Order of two Bloch levels at X in an orthorhombic lattice with space group Pbam

A particle in the infinite continuum has H = −∇² + V, with

V = −0.4 C₁ + 0.4 C₂ − 0.3 C₃
C₁ = cos x cos y
C₂ = cos x cos y cos z
C₃ = sin 2x sin y

The coordinates are the phases bᵢ·r of the cell's reciprocal basis, so ∇² = ∂x² + 1.5∂y² + 0.5∂z², with energies in units of ħ²b₁²/2m. Reciprocal vectors G = (h, j, l) have integer entries, and |G|² = h² + 1.5j² + 0.5l².

At Bloch vector k = (1/2, 0, 0), sector A is odd under (x, y, z) → (−x + π, y + π, z) and (x, y, −z). Sector B is odd under (−x + π, y + π, z) and (−x + π, y + π, −z). Bound their lowest levels, E_A and E_B, and Δ = E_B − E_A.

Bounds are rounded outwards (lower ones down, upper ones up), and each term in a sum's upper bound is rounded up. Percentages, and bounds on Δ for this V, come from the printed numbers.

Term by term V ≥ −(0.4×1 + 0.4×1 + 0.3×1) = −1.1, and subdividing the cell proves V ≥ v = −0.801.

Sector A has symmetrized waves of kinetic energy 0.75, 2.25, 2.25, …, of which eleven are needed.

function | kinetic energy t | mean square
f₁ = cos(x/2) sin z − sin(x/2) sin z | 0.75 | 1/2
f₂ = sin(x/2 + y) sin z + cos(x/2 − y) sin z | 2.25 | 1/2
f₃ = cos(x/2 + y) sin z + sin(x/2 − y) sin z | 2.25 | 1/2
f₄ = sin(x/2 + y) sin 2z + cos(x/2 − y) sin 2z | 3.75 | 1/2
f₅ = cos(x/2 + y) sin 2z + sin(x/2 − y) sin 2z | 3.75 | 1/2
f₆ = sin(3x/2 + y) sin z − cos(3x/2 − y) sin z | 4.25 | 1/2
f₇ = cos(3x/2 + y) sin z − sin(3x/2 − y) sin z | 4.25 | 1/2
f₈ = sin(3x/2 + y) sin 2z − cos(3x/2 − y) sin 2z | 5.75 | 1/2
f₉ = cos(3x/2 + y) sin 2z − sin(3x/2 − y) sin 2z | 5.75 | 1/2
f₁₀ = sin(5x/2 + y) sin z + cos(5x/2 − y) sin z | 8.25 | 1/2
f₁₁ = cos(5x/2 + y) sin z + sin(5x/2 − y) sin z | 8.25 | 1/2

C₁f₁ = (1/4) f₂ + (1/4) f₃ − (1/4) f₆ + (1/4) f₇
C₂f₁ = (1/8) f₄ + (1/8) f₅ − (1/8) f₈ + (1/8) f₉
C₃f₁ = −(1/4) f₆ − (1/4) f₇ + (1/4) f₁₀ − (1/4) f₁₁
Vf₁ = −0.1 f₂ − 0.1 f₃ + 0.05 f₄ + 0.05 f₅ + 0.175 f₆ − 0.025 f₇ − 0.05 f₈ + 0.05 f₉ − 0.075 f₁₀ + 0.075 f₁₁

So f₁ has energy θ = 0.75, and squared couplings (after normalization) w₂ = 0.1² = 0.01, w₃ = 0.1² = 0.01, w₄ = 0.05² = 0.0025, w₅ = 0.05² = 0.0025, w₆ = 0.175² = 0.030625, w₇ = 0.025² = 0.000625, w₈ = 0.05² = 0.0025, w₉ = 0.05² = 0.0025, w₁₀ = 0.075² = 0.005625 and w₁₁ = 0.075² = 0.005625. W = V − v is nonnegative with mean 0.801 in f₁, so Cauchy–Schwarz gives W ≥ |Wf₁⟩⟨Wf₁|/⟨f₁, Wf₁⟩ (Aronszajn). This rank-one term lifts the lowest level of −∇² + v from −0.051 to at least E, for any E between that and the next level, 1.449, at which Σ w/(t + v − E) ≤ 0.801²/(E + 0.051) − 0.801. At E = 0.708 the left side is 0.02/0.741 + 0.005/2.241 + 0.03125/2.741 + 0.005/4.241 + 0.01125/6.741 ≤ 0.0270 + 0.0023 + 0.0115 + 0.0012 + 0.0017 = 0.0437 and the right is at least 0.0443, so E_A ≥ 0.708. V averages 0 in f₆, so f₁ + u f₆ has energy (0.75 + 0.35 u + 4.25 u²)/(1 + u²), and u = −0.05 gives E_A ≤ 0.742.

Sector B starts at t = 0.25, 0.75, 1.75, …, of which eleven are needed.

function | t | mean square
g₁ = cos(x/2) − sin(x/2) | 0.25 | 1
g₂ = cos(x/2 + y) + sin(x/2 − y) | 1.75 | 1
g₃ = sin(x/2 + y) + cos(x/2 − y) | 1.75 | 1
g₄ = cos(x/2 + y) cos z + sin(x/2 − y) cos z | 2.25 | 1/2
g₅ = sin(x/2 + y) cos z + cos(x/2 − y) cos z | 2.25 | 1/2
g₆ = cos(3x/2 + y) − sin(3x/2 − y) | 3.75 | 1
g₇ = sin(3x/2 + y) − cos(3x/2 − y) | 3.75 | 1
g₈ = cos(3x/2 + y) cos z − sin(3x/2 − y) cos z | 4.25 | 1/2
g₉ = sin(3x/2 + y) cos z − cos(3x/2 − y) cos z | 4.25 | 1/2
g₁₀ = cos(5x/2 + y) + sin(5x/2 − y) | 7.75 | 1
g₁₁ = sin(5x/2 + y) + cos(5x/2 − y) | 7.75 | 1

C₁g₁ = (1/4) g₂ + (1/4) g₃ + (1/4) g₆ − (1/4) g₇
C₂g₁ = (1/4) g₄ + (1/4) g₅ + (1/4) g₈ − (1/4) g₉
C₃g₁ = −(1/4) g₆ − (1/4) g₇ − (1/4) g₁₀ + (1/4) g₁₁
Vg₁ = −0.1 g₂ − 0.1 g₃ + 0.1 g₄ + 0.1 g₅ − 0.025 g₆ + 0.175 g₇ + 0.1 g₈ − 0.1 g₉ + 0.075 g₁₀ − 0.075 g₁₁

Here θ = 0.25, and w₂ = 0.1² = 0.01, w₃ = 0.1² = 0.01, w₄ = 0.1²/2 = 0.005, w₅ = 0.1²/2 = 0.005, w₆ = 0.025² = 0.000625, w₇ = 0.175² = 0.030625, w₈ = 0.1²/2 = 0.005, w₉ = 0.1²/2 = 0.005, w₁₀ = 0.075² = 0.005625 and w₁₁ = 0.075² = 0.005625. Now W has mean 0.801, and E = −0.06 lies between −0.551 and −0.051. The sum is 0.02/1.009 + 0.01/1.509 + 0.03125/3.009 + 0.01/3.509 + 0.01125/7.009 ≤ 0.020 + 0.007 + 0.011 + 0.003 + 0.002 = 0.043, against 0.801²/0.491 − 0.801 ≥ 0.505, so E_B ≥ −0.06. V averages 0 in g₇, so g₁ + u g₇ has energy (0.25 + 0.35 u + 3.75 u²)/(1 + u²), and u = −0.05 gives E_B ≤ 0.25.

So far −0.802 ≤ Δ ≤ −0.458, which already puts B lower. Now let P project on a sector's n functions of least kinetic energy, listed above or not. Ritz's upper bound ignores the rest. Schur's lower bound keeps the couplings to them, but lowers V to −0.801 among them. Aronszajn's lowers W = V + 0.801 ≥ 0 to WP(PWP)⁻¹PW, and also bounds the second level, which Temple's inequality needs.

sector | n | Ritz (upper) | Schur | Aronszajn | Temple | (upper − best lower)/splitting | time
A | 1 | 0.750 | 0.706 | 0.708 | 0.646 | 8.3% | 4 ms
A | 4 | 0.737 | 0.719 | 0.720 | 0.691 | 3.4% | 4 ms
A | 10 | 0.7262 | 0.7231 | 0.7231 | 0.7141 | 0.61% | 5 ms
A | 27 | 0.723554 | 0.723505 | 0.723505 | 0.723247 | 0.0097% | 7 ms
A | 61 | 0.7235114 | 0.7235094 | 0.7235094 | 0.7234883 | 0.00040% | 13 ms
B | 1 | 0.25 | −0.06 | −0.06 | no bound | 61% | 3 ms
B | 4 | 0.237 | 0.210 | 0.212 | 0.098 | 4.9% | 4 ms
B | 9 | 0.232 | 0.214 | 0.214 | 0.116 | 3.6% | 4 ms
B | 24 | 0.2192 | 0.2173 | 0.2173 | 0.1946 | 0.38% | 6 ms
B | 54 | 0.217595 | 0.217572 | 0.217572 | 0.217055 | 0.0045% | 11 ms
B | 130 | 0.21757386 | 0.21757380 | 0.21757380 | 0.21757111 | 1.2×10⁻⁵% | 36 ms

Hence −0.50593760 ≤ Δ ≤ −0.50593554, and B is lower. Among all the levels at this k (uncertified), E_A is shared by bands 5 and 6 and E_B is shared by bands 1 and 2.

First-order perturbation theory gives Δ = −0.5. Second order gives 0.75 − 0.02/1.5 − 0.005/3 − 0.03125/3.5 − 0.005/5 − 0.01125/7.5 ≈ 0.723571 for A, which is provably too high, by about 0.012% of |Δ|. For B it gives 0.25 − 0.02/1.5 − 0.01/2 − 0.03125/3.5 − 0.01/4 − 0.01125/7.5 ≈ 0.218738, which is provably too high, by about 0.23% of |Δ|.

With λV in place of V, the two unrounded second-order sums predict Δ ≈ −0.5 − 0.004833 λ².

λ | predicted | certified Δ
−1 | −0.505 | [−0.506, −0.505]
0.25 | −0.500 | [−0.501, −0.500]
0.5 | −0.501 | [−0.502, −0.501]
1 | −0.505 | [−0.506, −0.505]
2 | −0.519 | [−0.536, −0.535]
4 | −0.577 | [−0.730, −0.729]